Error bounds on the valence population of Ca in CaAs

CaAs has a bond of 2.62 Å, with z pointing from Ca to As. Ĥ is the Coulomb Hamiltonian of 7 electrons (46 more are frozen) in 8 orbitals: 11σ² 12σ² 6π³ of Hartree–Fock (ROHF) in cc-pVTZ, and the 4 virtual combinations closest to the ANO-RCC-MB space. Its rounded integrals define a finite-basis problem, not the continuum one. Energies are in mEh, with totals counted from E(ROHF) = −2910.965 Eh. The spin-averaged Fock levels are 11σ −622 (85% on As), 12σ −233 (70% on As), 6π −218/−95, 13σ −15 (79% on Ca), 7π 70/74 and 14σ 174 (77% on Ca). Percentages are uncertified weights of orbitals on atoms and, below, of vectors in excitations i → a of the ROHF determinant (only the largest are listed).

ψ is the lowest of 588 ²B₂ states (in C₂v), and A is the valence population of Ca, the number of electrons in its atomic orbitals. Operators are projected on these states. Atomic orbitals are the valence ANO-RCC-MB functions, projected on the active orbitals and Löwdin-orthogonalized. Enclose ⟨A⟩ in ψ from the means E, a and standard deviations σ, Δ of Ĥ, A in trial states φ: configuration interaction truncated by excitation rank. A sharp floor under the second level may be used. Bounds are rounded outwards. Widths are taken from the printed bounds; other table entries, intermediate steps and diagnostics use unrounded values.

As an exception, ratios quoted in the text come from the printed numbers. Bounds on sin θ are rounded up, and the worst-case cos θ down.

The one-electron matrix of A has the rounded eigenvalues 0 (×4), 1 (×4). Filling the unrounded ones from either end with 4 up spins and 3 down spins gives A₋ = 0 ≤ A ≤ A₊ = 7. Shell by shell, ROHF gives 2×0.1479 (11σ) + 2×0.2940 (12σ) + 3×0.0963 (6π) ≈ 1.173. The determinant's Δ² = 2×0.381² (12σ → 13σ) + 2×0.334² (11σ → 14σ) + 2×0.311² (6π → 7π) + 2×0.220² (12σ → 14σ) + 0.259² (6π → 7π) + … ≈ 0.934², and its σ² = 118² is 24% 12σ² → 13σ², 20% 12σ 6π → 13σ 7π and 7.9% 11σ 12σ → 13σ 14σ. The second ²B₂ level (83% 12σ → 13σ), rounded down, is β = 19. A verified Cholesky factorization of Ĥ − β plus a rank-one term proves that only ψ lies below it (this step needs the whole matrix, and is not timed below).

Write ψ = φ cos θ + χ sin θ, with χ ⊥ φ. Any admixture of levels above β adds to the spread of φ's energy, so (Temple, Eckart) tan θ ≤ σ/(β − E), which for CISD is 49.83/(19 + 36.6): at worst, sin θ = 0.668 and cos θ = 0.7441. If B ⪰ 0 has mean b in φ, Cauchy–Schwarz gives ⟨B⟩ ≥ ⟨ψ|B|φ⟩²/b ≥ (b cos θ − Δ sin θ)²/b for a positive bracket (Weinhold). Here a = 1.409 and Δ = 0.7557. For B = A the bracket is 1.409×0.7441 − 0.7557×0.668 = 0.544, so ⟨A⟩ ≥ 0.544²/1.409 ≈ 0.21. For B = 7 − A the bracket is 5.591×0.7441 − 0.7557×0.668 = 3.655, so ⟨A⟩ ≤ 7 − 3.655²/5.591 ≈ 4.7.

The same steps for each trial state, with the milliseconds taken to find it, give:
φ | dimension | ms | E | σ | a | Δ | sin θ ≤ | lower | upper
ROHF | 1 | <0.1 | 0.0 | 118 | 1.173 | 0.934 | 0.988 | A₋ | A₊
CIS | 12 | 0.2 | −3.0 | 118 | 1.220 | 0.929 | 0.984 | A₋ | A₊
CISD | 78 | 0.5 | −36.6 | 49.8 | 1.409 | 0.756 | 0.668 | 0.21 | 4.61
CISDT | 248 | 3 | −38.9 | 19.2 | 1.371 | 0.716 | 0.315 | 0.84 | 2.35
CISDTQ | 460 | 11 | −39.3 | 9.33 | 1.380 | 0.715 | 0.159 | 1.13 | 1.75
CISDTQ5 | 566 | 21 | −39.3 | 1.38 | 1.380 | 0.713 | 0.0237 | 1.346 | 1.418
CISDTQ56 | 587 | 23 | −39.3 | 0.0715 | 1.3803 | 0.713 | 0.00123 | 1.3785 | 1.3821

The ROHF value, 1.172796, is first excluded by CISDTQ5, and CISDTQ56 proves that correlation in this space raises ⟨A⟩ by 0.2057 to 0.2094. The net charge on Ca, 2 − ⟨A⟩, lies in [0.6179, 0.6215]. The width at CISDTQ56 is 1.7% of 0.207, the distance from ROHF's 1.173 to the uncertified true 1.380.

Diagonalization (uncertified) gives E₀ = −39.31 and ⟨A⟩ = 1.38029, and locates the slack. For some of the trial states, the table compares the bound on sin θ that an exact E₀ would allow with the true value, and then shows what the error χ is made of and how much it changes ⟨A⟩:
φ | E − E₀ | Eckart's √((E − E₀)/(β − E₀)) | true sin θ | χ | unsigned cosine of χ and (A − a)φ | linear term, sin 2θ ⟨χ, Aφ⟩ | ⟨A⟩ − a
CISD | 2.7 | 0.22 | 0.070 | 70% triples | 0.33 | −0.034 | −0.028
CISDT | 0.36 | 0.079 | 0.022 | 76% quadruples | 0.27 | 0.0085 | 0.0090
CISDTQ | 0.055 | 0.031 | 0.0067 | 84% 5-fold excitations | 0.039 | 0.00037 | 0.00045
CISDTQ5 | 0.00075 | 0.0036 | 0.00058 | 91% 6-fold excitations | 0.019 | −1.6×10⁻⁵ | −1.5×10⁻⁵

At CISDT, the bound on sin θ is 14 times the truth: it allows for an error only 58.3 above E₀, while the root-mean-square excitation is 877. For CISDT, (A − a)φ is 80% singles and χ mainly quadruples, and taking the two as parallel overstates the linear term 3.7-fold.

With CISDTQ56's sin θ ≤ 0.00123, other observables are bounded too:
observable | range | ROHF | a | Δ | lower | upper
dipole moment μ_z, Σqz over all charges q, about the centre of nuclear charge (in D) | [−24.8, 73] | −10.193 | −5.671 | 8.74 | −5.693 | −5.649
spin population of As, n↑ − n↓ on that atom for the largest S_z | [−3, 4] | 0.928 | 1.1245 | 0.562 | 1.1230 | 1.1259

Varying Ca–As, with new orbitals, CISDTQ56 gives:
Ca–As | β − E | σ | sin θ ≤ | range | a | Δ | lower | upper
2.30 Å | 63 | 0.0470 | 0.000742 | [0, 7] | 1.2726 | 0.748 | 1.2715 | 1.2738
2.62 Å | 58 | 0.0715 | 0.00123 | [0, 7] | 1.3803 | 0.713 | 1.3785 | 1.3821
3.10 Å | 54 | 0.138 | 0.00254 | [0, 7] | 1.5234 | 0.656 | 1.5200 | 1.5268
3.50 Å | 44 | 0.0967 | 0.00222 | [0, 7] | 1.6305 | 0.610 | 1.6278 | 1.6333
4.20 Å | 14 | 0.0241 | 0.00176 | [0, 7] | 1.8495 | 0.459 | 1.8478 | 1.8512

So ⟨A⟩ rises at each step from 2.30 Å to 4.20 Å.